Raising a lower bound a few Pauli strings at a time: 8 electrons in 8 orbitals of the molecule C=CC(C)=CC with its H7–C1–C2–C3 dihedral at 45°

The molecule C₆H₁₀ (SMILES C=CC(C)=CC, with its heavy atoms numbered from the left), turned about its C1–C2 bond so that the dihedral H7–C1–C2–C3 is 45° (from 0°). Bond lengths in Å: C1–C2 1.33; C2–C3 1.46; C3–C5 1.34. We keep 8 electrons in 8 localized RHF/6-31G orbitals, and freeze the other 38. Filled in the mean field: 1 = σ(C1–C2), 2 = σ(C2–C3), 3 = π(C3–C5), 4 = π(C1–C2). Empty: 5 = π*(C1–C2), 6 = π*(C3–C5), 7 = σ*(C2–C3), 8 = σ*(C1–C2).

We keep only the states in which each of the orbital pairs (1, 8), (2, 7), (3, 6) and (4, 5) holds one up and one down electron. Each electron is then a qubit, which is 0 in the first orbital of its pair and 1 in the second. Qubits 1, 2, 3 and 4 are the pairs' up electrons, and 5, 6, 7 and 8 their down electrons. Leaving out states can only raise the energy, so a lower bound for these qubits is not one for the whole active space. In Pauli strings, with rounded coefficients in millihartree and without its constant or any very small terms, H is defined as the average of this sum and its image under the exchange of qubits 1 ↔ 5, 2 ↔ 6, 3 ↔ 7 and 4 ↔ 8:
−34 X1 − 1274 Z1 − 2 X2 − 1048 Z2 + 12 X3 − 380 Z3 − 19 X4 − 333 Z4 − 52 X1X2 + 2 Y1Y2 − 11 X1X3 + 141 X1X4 + 10 X1Z4 − 19 Y1Y4 − 13 Z1Z4 + 146 X1X5 + 15 Z1Z5 − 77 X1X6 + 7 X1Z6 − 5 Z1X6 − 9 X1X7 + 212 X1X8 + 15 X1Z8 + 11 Z1Z8 − 47 X2X3 + 9 X2Z3 + 4 Y2Y3 − 5 Z2X3 − 43 X2X4 − 7 X2Z4 + 4 Y2Y4 + 2 Z2X4 + 155 X2X6 + 4 X2Z6 + 14 Z2Z6 − 81 X2X7 + 17 X2Z7 + 3 Z2Z7 − 75 X2X8 − 15 X2Z8 − 2 Z2X8 + 2 Z2Z8 − 27 X3X4 − 2 X3Z4 + 5 Y3Y4 + 2 Z3X4 + 5 Z3Z4 + 133 X3X7 − 2 X3Z7 + 6 Z3Z7 − 6 X3X8 − 4 X3Z8 + 133 X4X8 + 17 X4Z8 + 6 Z4Z8

E₀ is the lowest eigenvalue of this H. Its energy is linear in the moments, the expectation values of Pauli strings. As H is real, we can take the state to be real, so that strings with an odd number of Y's have moment zero. We also average the state over the exchange, so that a string and its image have the same moment. Minimizing ⟨H⟩ over all values of the moments that meet a chosen set of necessary conditions is a semidefinite program, and gives a lower bound (the moment or sum-of-squares hierarchy, or bootstrap).

The conditions that we impose are:
- Box bounds: every moment is within ±1.
- The square O†O has ⟨O†O⟩ ≥ 0 for every real combination O of the operators in a chosen basis, so that their moment matrix ⟨A†B⟩ is positive semidefinite. The basis can hold 1 and any string on one or two qubits, times i if it has an odd number of Y's. Products follow from X² = Y² = Z² = 1, XY = iZ, YZ = iX and ZX = iY. A moment enters the program when it first appears in H or in a condition, so a larger basis can bring new unknowns. So we test a candidate on the known part of its matrix, leaving out the operators whose products with it are new moments.

This H is small enough to diagonalize, so we do that first. To make a trial state, we take the main kets of the exact lowest state, and optimize and round their amplitudes. This trial state, which we don't normalize, gives an upper bound. Its kets give the qubits in order, with Z = 1 on 0 and Z = −1 on 1.
ψ = 100|00000000⟩ − 17|00100010⟩ − 17|00010001⟩ − 7|01000100⟩ − 5|10001000⟩ − 5|00011000⟩ − 5|10000001⟩ − 3|10010000⟩ + 3|00100100⟩ + 3|01000010⟩ − 3|00001001⟩ + 3|00110011⟩ + 2|00110000⟩ + 2|00010100⟩ + 2|01000001⟩ + 2|00000011⟩ + |01001000⟩ + |10000100⟩ + |10101010⟩ + |00111010⟩ + |01100110⟩ + |10011001⟩ + |01010101⟩ + |10100011⟩
Its energy is U ≈ −3070.636, and its correlation energy, counted from its first ket, is 85. By the gap we mean U minus the lower bound, and by a gain or loss a rise or fall of the lower bound. We also use E₀ to judge our progress and decide when to stop.

We start with these operators in the basis:
Basis: 1
The bound is then −4684.

At each step we look for single operators or small groups that would rule out the current minimizer, and shortlist them, mainly by cheap estimates that use ψ. We try each candidate by solving again, and keep the one that raises the bound most per operator. Those that we show or work through are picked afterwards: the winner, and a sample that favours large gains and violations. Choices are made before rounding, and ties or very near ties are broken arbitrarily. Gains, losses and computed bounds follow from the rounded gaps, so a very small gain or loss shows as zero. Moments, matrix entries, weights and other diagnostics are each rounded from unrounded values, so they can disagree in the last digits, or show as zero when small. Numbers are computed in floating point unless they are called proved. Proved bounds are rounded outwards, and the windows between them come from the printed numbers, as do percentages. By the minimizer we mean the optimal moments, taken near their analytic centre if they aren't unique.

The dual solution is a certificate: it writes ⟨H⟩ as the bound plus nonnegative terms, such as weighted squares. A term's slack is its value in ψ, so the slacks add up to the gap and show where the bound, or ψ, falls short. In a tight certificate, an operator's square can therefore have a large weight only if the operator nearly annihilates ψ. A certificate's split into squares isn't unique, so squares that we quote in different places can come from different splits. In tables, O combines the new operators, and perhaps some already in the basis, so that its square has a negative average at the minimizer.

Step 1. The gap is 1613. We try 12 candidates, and show 6.
Terms with most slack, taking at most one from each block: 212(1 + ⟨X1X8⟩) has 194; 141(1 + ⟨X1X4⟩) has 136.
The off-diagonal moments that lower the minimizer's energy most, relative to ψ, are ⟨X1X8⟩ = −1 (−0.08 in ψ; coefficient 212 in ⟨H⟩, counting every term with this moment), ⟨X1X4⟩ = −1 (−0.03 in ψ; coefficient 141 in ⟨H⟩), ⟨X2X6⟩ = −1 (−0.14 in ψ; coefficient 155 in ⟨H⟩) and ⟨X1X5⟩ = −1 (−0.09 in ψ; coefficient 146 in ⟨H⟩).
add | O | ⟨O†O⟩ | in ψ | gain
X1, X1Z6, X1X7 | X1 − X1Z6 + X1X7 − 1 | −8.0 | 2.0 | 38
Z1, iY1X8 | Z1 + 0.7 iY1X8 − 0.7 | −0.82 | 0.48 | 194
X3, Z2X3, X3X5 | X3 − Z2X3 − X3X5 + 1 | −8.0 | 2.0 | 38
X1X5, X5X8 | X1X5 + X5X8 + 1 | −3.0 | 2.6 | 238
X2X4, X2X5 | X2X4 + X2X5 − 1 | −3.0 | 2.8 | 86
X2X5, X2X8 | X2X5 + X2X8 − 1 | −3.0 | 2.8 | 131
We keep X1X5 and X5X8. The new certificate has X1X5 in the square of X1X5 + 0.97 X5X8 + 0.67, with weight 110, and its cross terms with X1X5 supply all of the coefficient 146 of ⟨X1X5⟩ in ⟨H⟩.

Step 2. The gap is 1375. We try 29 candidates, and show 11.
(a) The minimizer has ⟨X2X4⟩ = 1 (−0.01 in ψ; coefficient −43 in ⟨H⟩), ⟨X1X6⟩ = 1 (0.02 in ψ; coefficient −77 in ⟨H⟩) and ⟨X1X8⟩ = −0.77 (−0.08 in ψ; coefficient 212 in ⟨H⟩). For O = X5X6 − 0.9 X1X5 − 0.9 X5X8,
⟨O†O⟩ = 2.62 − 1.8⟨X1X6⟩ − 1.8⟨X2X4⟩ + 1.62⟨X1X8⟩ = 2.62 − 1.80 − 1.80 − 1.25 = −2.23, against 2.5 in ψ.
Adding X5X6 would constrain ⟨X1X6⟩, ⟨X1X2⟩ and ⟨X2X4⟩, whose box-bound terms have slack 76 + 52 + 43 = 171. It gains 127.
(b) The minimizer has ⟨X1X2⟩ = 1 (0.00 in ψ; coefficient −52 in ⟨H⟩) and ⟨X2X8⟩ = 1 (0.04 in ψ; coefficient −75 in ⟨H⟩). For O = X2X5 − 0.9 X1X5 − 0.9 X5X8,
⟨O†O⟩ = 2.62 − 1.8⟨X1X2⟩ − 1.8⟨X2X8⟩ + 1.62⟨X1X8⟩ = 2.62 − 1.80 − 1.80 − 1.25 = −2.23, against 2.4 in ψ.
Adding X2X5 would constrain ⟨X1X6⟩, ⟨X2X8⟩ and ⟨X1X2⟩, whose box-bound terms have slack 76 + 72 + 52 = 200. It gains 143.
Gains from other candidates: Z1 and iY1X6 → 80; Z2 and iY2X7 → 78; X5 → 51; iY1X5 → 118; X1X6 → 41; X4X8 → 38; X5X7 → 29; X5Z8 → 24; X6X8 → 30.
We keep X2X5.

Step 3. The gap is 1232. We try 29 candidates, and show 11.
(a) The minimizer has ⟨X1X7⟩ = 1 (0.00 in ψ; coefficient −9 in ⟨H⟩), ⟨X1X2⟩ = −0.97 (0.00 in ψ; coefficient −52 in ⟨H⟩) and ⟨X2X7⟩ = 1 (0.06 in ψ; coefficient −81 in ⟨H⟩). For O = X1X5 + X2X5 − X5X7,
⟨O†O⟩ = 3 + 2⟨X1X2⟩ − 2⟨X1X7⟩ − 2⟨X2X7⟩ = 3.00 − 1.94 − 2.00 − 2.00 = −2.94, against 2.9 in ψ.
Adding X5X7 would constrain ⟨X2X7⟩, ⟨X3X4⟩, ⟨X1X3⟩ and ⟨X1X7⟩, whose box-bound terms have slack 76 + 26 + 11 + 9 = 122. It gains 22.
(b) The minimizer has ⟨Z1⟩ = 1. For O = X1X5 + 0.7 iY1X5 + 0.7 X2X5,
⟨O†O⟩ = 1.98 − 1.4⟨Z1⟩ + 1.4⟨X1X2⟩ = 1.98 − 1.40 − 1.36 = −0.78, against 0.59 in ψ.
Adding iY1X5 would constrain ⟨Z1⟩, whose box-bound term has slack 15. It gains 157.
Gains from other candidates: X5, X4X5 and X5Z8 → 198; X5, Z4X5 and X5Z8 → 124; Z7 and iX2Y7 → 72; Z8 and iX4Y8 → 112; iY2X5 → 60; X2Z8 → 17; X4X5 → 91; Z4X5 → 37; iX5Y8 → 120.
We keep iY1X5. To see why iY1X5 and X1X5 go together, note that iY1X5|00000000⟩ = −X1X5|00000000⟩. So this ket of ψ is annihilated by iY1X5 + X1X5. Its square averages to 0.023 in ψ, against 1.0 for iY1X5 alone. The new certificate has iY1X5 in the square of X1X5 + iY1X5 + 0.17 X5X8 + 0.11 + …, with weight 638.

Step 4. The gap is 1075. We try 29 candidates, and show 8.
Terms with most slack: 155(1 + ⟨X2X6⟩) has 134; the square of X5X8 − 0.58 X2X5 + 0.53 X1X5 + 1.04 + … with weight 64 has 133.
(a) The minimizer has ⟨X1X4⟩ = −0.83 (−0.03 in ψ; coefficient 141 in ⟨H⟩) and ⟨Z4⟩ = 1. For O = X5X8 + 0.8 iX5Y8 + 0.6,
⟨O†O⟩ = 2 − 1.6⟨Z4⟩ + 1.2⟨X1X4⟩ = 2.00 − 1.60 − 1.00 = −0.60, against 0.46 in ψ.
Adding iX5Y8 would bring in the new moment ⟨Y1Y8⟩, and constrain ⟨Z4⟩, whose box-bound term has slack 21. It gains 66.
(b) The minimizer has ⟨X2X4⟩ = 1 (−0.01 in ψ; coefficient −43 in ⟨H⟩), ⟨X4X8⟩ = −1 (−0.32 in ψ; coefficient 133 in ⟨H⟩), ⟨X1X6⟩ = 0.40, ⟨X1X8⟩ = −0.06 and ⟨X2X8⟩ = 0.18. For O = X4X5 + 0.9 X5X8 − 0.8 X2X5 + 0.7,
⟨O†O⟩ = 2.94 + 1.8⟨X4X8⟩ − 1.6⟨X2X4⟩ + 1.4⟨X1X8⟩ − 1.44⟨X2X8⟩ + 1.26⟨X1X4⟩ − 1.12⟨X1X6⟩ = 2.94 (diagonal) − 5.24 (cross terms) = −2.30, against 2.1 in ψ.
Adding X4X5 would constrain ⟨X4X8⟩ and ⟨X2X4⟩, whose box-bound terms have slack 90 + 43 = 133. It gains 117.
Gains from other candidates: X5 → 43; iX1Y5 → 30; X2X3 and X3X6 → 102; X3X6 and iY3X6 → 73; Z4X5 → 46; Z4X8 → 22.
We keep X4X5.

Step 5. The gap is 958. We try 29 candidates, and show 9.
Off the diagonal, the energy is lowered most by ⟨X2X6⟩ = −1 (−0.14 in ψ; coefficient 155 in ⟨H⟩), ⟨X4X8⟩ = −1 (−0.32 in ψ; coefficient 133 in ⟨H⟩) and ⟨X3X7⟩ = −1 (−0.33 in ψ; coefficient 133 in ⟨H⟩).
add | O | ⟨O†O⟩ | in ψ | gain
X1 | X1 − 0.7 X1X5 − 0.7 | −0.90 | 1.9 | 11
X5 | X5 − X4X5 − X5X8 | −3.0 | 2.4 | 54
iY2X5 | iY2X5 + 0.7 iY1X5 + 0.7 X2X5 | −0.82 | 0.59 | 78
X2Z8 | X2X5 + X2Z8 − 1 | −2.9 | 3.0 | 19
X3X5 | X3X5 − X4X5 − X5X8 | −3.0 | 2.3 | 47
iY4X5 | iY4X5 − 0.7 iY1X5 + 0.7 X4X5 | −0.82 | 0.56 | 108
Z4X5 | X2X5 − Z4X5 − 1 | −2.9 | 3.0 | 41
X5X7 | X4X5 − X5X7 + X5X8 | −3.0 | 2.3 | 33
iX5Y8 | X5X8 + 0.7 X4X5 + 0.7 iX5Y8 | −0.82 | 0.22 | 108
We keep iY4X5. Note that iY4X5|00000000⟩ = −X4X5|00000000⟩. So this ket of ψ is annihilated by iY4X5 + X4X5. Its square averages to 0.13 in ψ, against 1.0 for iY4X5 alone. The new certificate has iY4X5 in the square of X4X5 + 0.96 iY4X5 + 0.36 X5X8 − 0.06 iY1X5 + …, with weight 174, and its cross terms with iY4X5 supply all of the coefficient −19 of ⟨Y1Y4⟩ in ⟨H⟩.

Step 6. The gap is 850. We try 29 candidates, and show 8.
add | O | ⟨O†O⟩ | in ψ | gain
Z2, iY2X6 | Z2 + 0.7 iY2X6 − 0.7 | −0.82 | 0.41 | 171
iX2Y5 | X2X5 + 0.8 iX2Y5 − 0.6 | −0.50 | 0.40 | 21
iY2X5 | iY2X5 + 0.6 iY1X5 + 0.6 X2X5 + 0.6 iY4X5 | −1.5 | 0.93 | 89
X2X8 | X2X5 + X2X8 − X5X8 − 1 | −1.7 | 3.6 | 21
Z4X5 | Z4X5 − 0.9 X2X5 + 0.7 X5X8 + 0.7 | −3.6 | 2.7 | 49
X5X6 | X1X5 − X5X6 + 0.7 iY1X5 − 0.6 X2X5 | −1.1 | 1.3 | 84
X5X7 | X5X7 − 0.7 X4X5 − 0.6 X5X8 − 0.6 | −1.9 | 1.8 | 29
X5Z8 | X5Z8 − 0.9 X2X5 + 0.9 | −2.2 | 2.6 | 53
We keep iY2X5. Note that iY2X5|00000000⟩ = −X2X5|00000000⟩. So this ket of ψ is annihilated by iY2X5 + X2X5. Its square averages to 0.024 in ψ, against 1.0 for iY2X5 alone. The new certificate has iY2X5 in the square of X2X5 + iY2X5 + 0.004 iY4X5 − 0.07 + …, with weight 526, and its cross terms with iY2X5 supply all of the coefficient 4 of ⟨Y2Y4⟩ in ⟨H⟩.

Step 7. The gap is 761. We try 29 candidates, and show 8.
Terms with most slack: 155(1 + ⟨X2X6⟩) has 134; 133(1 + ⟨X3X7⟩) has 89; 81(1 − ⟨X2X7⟩) has 76.
(a) The minimizer has ⟨X2X6⟩ = −1 (−0.14 in ψ; coefficient 155 in ⟨H⟩) and ⟨Z2⟩ = 1.00. For O = X2X5 + 0.7 iY2X5 + 0.7 X5X6,
⟨O†O⟩ = 1.98 − 1.4⟨Z2⟩ + 1.4⟨X2X6⟩ = 1.98 − 1.40 − 1.40 = −0.82, against 0.41 in ψ.
Adding X5X6 would constrain ⟨X2X6⟩, whose box-bound term has slack 134. It gains 146.
(b) The minimizer has ⟨X3X8⟩ = 1 (−0.01 in ψ; coefficient −6 in ⟨H⟩), ⟨X3X4⟩ = 1 (0.04 in ψ; coefficient −27 in ⟨H⟩), ⟨X1X7⟩ = 1 (0.00 in ψ; coefficient −9 in ⟨H⟩), ⟨X1X4⟩ = −0.03, ⟨X1X8⟩ = −0.09 and ⟨X4X8⟩ = −0.33. For O = X3X5 − 0.7 X4X5 − 0.7 X5X8 − 0.6,
⟨O†O⟩ = 2.34 − 1.4⟨X3X4⟩ − 1.4⟨X3X8⟩ − 1.2⟨X1X7⟩ + 0.98⟨X4X8⟩ + 0.84⟨X1X8⟩ + 0.84⟨X1X4⟩ = 2.34 (diagonal) − 4.42 (cross terms) = −2.08, against 1.9 in ψ.
Adding X3X5 would constrain ⟨X2X3⟩, ⟨X3X4⟩, ⟨X1X3⟩, ⟨X1X7⟩ and ⟨X3X8⟩, whose box-bound terms have slack 48 + 26 + 11 + 9 + 6 = 100. It gains 91.
Gains from other candidates: X5 → 55; Y1Y5 → 30; Y4Y5 → 21; X5X7 → 100; X5Z8 → 51; X7X8 → 10.
We keep X5X6.

Step 8. The gap is 615. We try 30 candidates, and show 9.
Off the diagonal, the energy is lowered most by ⟨X3X7⟩ = −1 (−0.33 in ψ; coefficient 133 in ⟨H⟩), ⟨X2X7⟩ = 1 (0.06 in ψ; coefficient −81 in ⟨H⟩), ⟨X2X3⟩ = 1 (−0.01 in ψ; coefficient −47 in ⟨H⟩) and ⟨X1⟩ = 1 (0.00 in ψ; coefficient −34 in ⟨H⟩).
add | O | ⟨O†O⟩ | in ψ | gain
X1, X1Z4, X1X7 | X1 − X1Z4 + X1X7 − 1 | −7.9 | 2.1 | 74
X2 | X2 − X2X5 − iY2X5 | −3.0 | 1.0 | 16
X2, X2X3, X2X7 | X2 + X2X3 + X2X7 − 1 | −8.0 | 3.3 | 142
iY2 | iY2 − X2X5 − iY2X5 | −3.0 | 1.0 | 14
X4 | X4 − X4X5 − iY4X5 | −2.9 | 1.1 | 42
X3X5 | X3X5 − 0.7 X4X5 − 0.7 X5X8 − 0.6 | −2.1 | 1.9 | 104
Y4Y5 | X4X5 + iY4X5 − Y4Y5 | −2.8 | 1.0 | 21
Z4X5 | Z4X5 + 0.6 X1X5 + 0.6 X5X8 + 0.6 | −1.7 | 1.9 | 54
X5X7 | X5X7 − 0.7 X4X5 − 0.7 X5X8 − 0.6 | −2.1 | 1.9 | 132
We keep X5X7. The new certificate has X5X7 in the square of X2X5 + iY2X5 − 0.64 X5X7 + 0.58 X5X6 + …, with weight 63, and its cross terms with X5X7 supply all of the coefficient −81 of ⟨X2X7⟩ in ⟨H⟩.

Step 9. The gap is 483. We try 29 candidates, and show 8.
add | O | ⟨O†O⟩ | in ψ | gain
X2, Z3, X2Z3 | X2 + Z3 − X2Z3 − 1 | −8.0 | 0.23 | 24
X4 | X4 − X4X5 − iY4X5 | −2.9 | 1.1 | 42
X5 | X5 + 0.9 X5X7 − 0.7 X5X6 − 0.7 X5X8 | −3.5 | 2.7 | 65
X8 | X8 − 0.7 X5X8 − 0.7 | −0.84 | 1.9 | 14
X8, iY8, Z4X8 | X8 + iY8 − Z4X8 − X5X8 | −7.7 | 2.2 | 93
X3X5 | X2X5 − X3X5 + 0.7 iY2X5 − 0.7 X5X7 | −1.4 | 1.1 | 47
Z4X5 | Z4X5 − 0.8 X5X7 + 0.7 X5X8 + 0.6 | −2.6 | 2.4 | 58
X5Z7 | X5Z7 + 0.6 X2X5 + 0.6 X5X6 + 0.6 X5X8 | −1.5 | 2.0 | 25
We keep X5.

Step 10. The gap is 418. We try 29 candidates, and show 10.
Terms with most slack: 133(1 + ⟨X3X7⟩) has 89; the square of X5X7 − 0.78 X5X6 − 0.57 X5X8 − 0.37 iY2X5 + … with weight 25 has 47; 15(1 + ⟨Z1Z5⟩) has 30.
(a) The minimizer has ⟨X3Z8⟩ = 1 (0.00 in ψ; coefficient −4 in ⟨H⟩), ⟨X4Z8⟩ = −1 (0.00 in ψ; coefficient 17 in ⟨H⟩) and ⟨X3X4⟩ = 0.55 (0.04 in ψ; coefficient −27 in ⟨H⟩). For O = Z4X5 − 0.9 X5X7 + 0.9 X5X8,
⟨O†O⟩ = 2.62 − 1.8⟨X3Z8⟩ + 1.8⟨X4Z8⟩ − 1.62⟨X3X4⟩ = 2.62 − 1.80 − 1.80 − 0.89 = −1.87, against 2.6 in ψ.
Adding Z4X5 would constrain ⟨X4Z8⟩, ⟨X1Z8⟩, ⟨X2Z8⟩, ⟨X1Z4⟩ and 2 more, whose box-bound terms have slack 17 + 15 + 15 + 10 + 11 = 68. It gains 63.
(b) The minimizer has ⟨X3Z4⟩ = 1 (0.00 in ψ; coefficient −2 in ⟨H⟩), ⟨X1Z4⟩ = −1 (0.00 in ψ; coefficient 10 in ⟨H⟩), ⟨X1⟩ = 0.02, ⟨X3⟩ = −0.26, ⟨Z4⟩ = 0.94 and ⟨X1X3⟩ = 0.22. For O = X5Z8 − 0.7 X5X7 − 0.6 X5 + 0.6,
⟨O†O⟩ = 2.21 − 1.4⟨X3Z4⟩ − 1.2⟨Z4⟩ + 1.2⟨X1Z4⟩ + 0.84⟨X3⟩ − 0.84⟨X1X3⟩ − 0.72⟨X1⟩ = 2.21 (diagonal) − 4.15 (cross terms) = −1.94, against 1.1 in ψ.
Adding X5Z8 would constrain ⟨X4Z8⟩, ⟨X1Z8⟩, ⟨X2Z8⟩, ⟨X1Z4⟩ and 2 more, whose box-bound terms have slack 17 + 15 + 15 + 10 + 9 = 66. It gains 64.
Gains from other candidates: Z1 and Z5 → 31; Z3 and iY3X7 → 111; X1Z4 → 8; iX1Y5 → 30; X3X5 → 48; X3X5, Z3X5 and X5Z7 → 90; Z4X8 → 11; X5Z7 → 29.
We keep X5Z8. Note that X5Z8|00000000⟩ = X5|00000000⟩. So this ket of ψ is annihilated by X5Z8 − X5. Its square averages to 0.13 in ψ, against 1.0 for X5Z8 alone. The new certificate has X5Z8 in the square of X5Z8 − 0.94 X5 + 0.76 X4X5 + 0.67 X1X5 + …, with weight 11, and its cross terms with X5Z8 supply all of the coefficient 17 of ⟨X4Z8⟩ in ⟨H⟩.

Step 11. The gap is 354. We try 29 candidates, and show 6.
Off the diagonal, the energy is lowered most by ⟨X3X7⟩ = −1 (−0.33 in ψ; coefficient 133 in ⟨H⟩), ⟨X2X3⟩ = 0.78 (−0.01 in ψ; coefficient −47 in ⟨H⟩) and ⟨X2Z7⟩ = −1 (0.00 in ψ; coefficient 17 in ⟨H⟩).
add | O | ⟨O†O⟩ | in ψ | gain
Z3, iY3X7 | Z3 + 0.7 iY3X7 − 0.7 | −0.82 | 0.20 | 110
iY5, Z1X5, iZ1Y5 | X5 + iY5 − Z1X5 − iZ1Y5 | −7.9 | 0.04 | 57
iX1Y5 | X1X5 + iX1Y5 + iY1X5 | −3.0 | 1.0 | 30
Z2X5 | X5 − Z2X5 − X5Z8 | −2.8 | 1.0 | 18
X5Z6 | X5Z6 − 0.9 X5X7 + 0.9 X5X8 | −1.9 | 2.6 | 21
iX5Y7 | X5X7 + 0.8 iX5Y7 − 0.6 X5X6 | −0.54 | 0.51 | 45
We keep Z3 and iY3X7. Note that Z3|00000000⟩ = |00000000⟩. So this ket of ψ is annihilated by Z3 − 1. Its square averages to 0.12 in ψ, against 1.0 for Z3 alone. The new certificate has Z3 in the square of Z3 + 0.33 iY3X7 − 0.94, with weight 201, and its cross terms with Z3 supply all of the coefficient 133 of ⟨X3X7⟩ in ⟨H⟩.

Steps 12 to 27, showing only what we keep:
step | gap | add | O | ⟨O†O⟩ | in ψ | gain
12 | 243.6 | X3X5 | X5Z8 − 0.8 X3X5 − 0.7 X5 | −1.0 | 0.82 | 47.5
13 | 196.1 | X5Z7 | X5 − X5Z7 − X5Z8 | −2.7 | 1.0 | 38.8
14 | 157.3 | Y1Y5 | X1X5 + iY1X5 − Y1Y5 | −2.9 | 1.0 | 29.6
15 | 127.7 | Z2X5 | X5 − Z2X5 − X5Z7 | −2.8 | 1.0 | 28.3
16 | 99.4 | X5Z6 | X5 − Z2X5 − X5Z6 | −2.9 | 1.0 | 28.2
17 | 71.2 | Z1X5 | X5 − Z1X5 − X5Z8 | −2.8 | 1.0 | 25.4
18 | 45.8 | Z4X5 | Z1X5 − Z4X5 − X5Z8 | −2.8 | 1.2 | 13.1
19 | 32.7 | Z3X5 | X5 − Z3X5 − X5Z7 | −2.8 | 1.2 | 12.3
20 | 20.43 | iY3X5 | iY3X5 + 0.6 iY2X5 + 0.6 iY4X5 + 0.5 X3X5 | −1.4 | 1.0 | 11.15
21 | 9.28 | Z3Z7 | Z3 − 0.5 Z3Z7 + 0.3 iY3X7 − 0.5 | −0.12 | 0.007 | 1.84
22 | 7.44 | Y4Y5 | iY4X5 + 0.6 X4X5 − 0.5 Y4Y5 + 0.2 X5X8 | −0.018 | 0.022 | 0.94
23 | 6.50 | Z5 | Z5 − X1X5 − iY1X5 − 1 | −0.32 | 0.069 | 1.12
24 | 5.38 | iY5 | iY5 + Z1X5 + X2X5 + 0.9 iY2X5 | −0.14 | 0.058 | 0.32
25 | 5.06 | Z4Z5 | (no short one found with round coefficients and a sizeable violation) | – | – | 0.31
26 | 4.75 | Z5Z8 | X4X5 + Y4Y5 + 0.8 Z5Z8 + 0.6 Z4Z5 + 0.4 X5X8 − 1.3 | −0.061 | 0.17 | 0.56
27 | 4.19 | X4X8 | Z4Z5 + Z5Z8 − 0.7 X4X8 − 2 | −0.21 | 0.11 | 0.61

With 29 operators added, the bound is −3074.22 and the gap is 3.58. We stop here to keep the program small.

The sum-of-squares certificate for the conditions that we chose, rounded to rational numbers and verified in exact arithmetic, proves E₀ ≥ −3074.22. These are some of its main squares:
weight | operator | slack
608 | Z5 − 0.18 X4X5 − 0.12 X1X5 − 1.01 + … | 0.61
501 | X2X5 + 0.99 iY2X5 + 0.15 X5X6 − 0.06 X5X7 + … | 0.80
180 | X3X5 + 0.94 iY3X5 + 0.33 X5X7 − 0.08 X4X5 + … | 0.34
151 | X4X5 + 0.9 iY4X5 + 0.33 X5X8 + 0.15 Z4Z5 + … | 0.44
41 | X5 − 0.38 Z2X5 − 0.37 X5Z6 − 0.37 iY1X5 + … | 0.70
15 | Z3 − 0.47 Z3Z7 + 0.34 iY3X7 − 0.47 + … | 0.05

With the trial state, we have proved −3074.22 ≤ E₀ ≤ −3070.63, a window of 3.59, or 4.2% of ψ's correlation energy. Our earlier diagonalization gave E₀ ≈ −3072.32, so the lower bound is off by 1.90 and the upper by 1.69.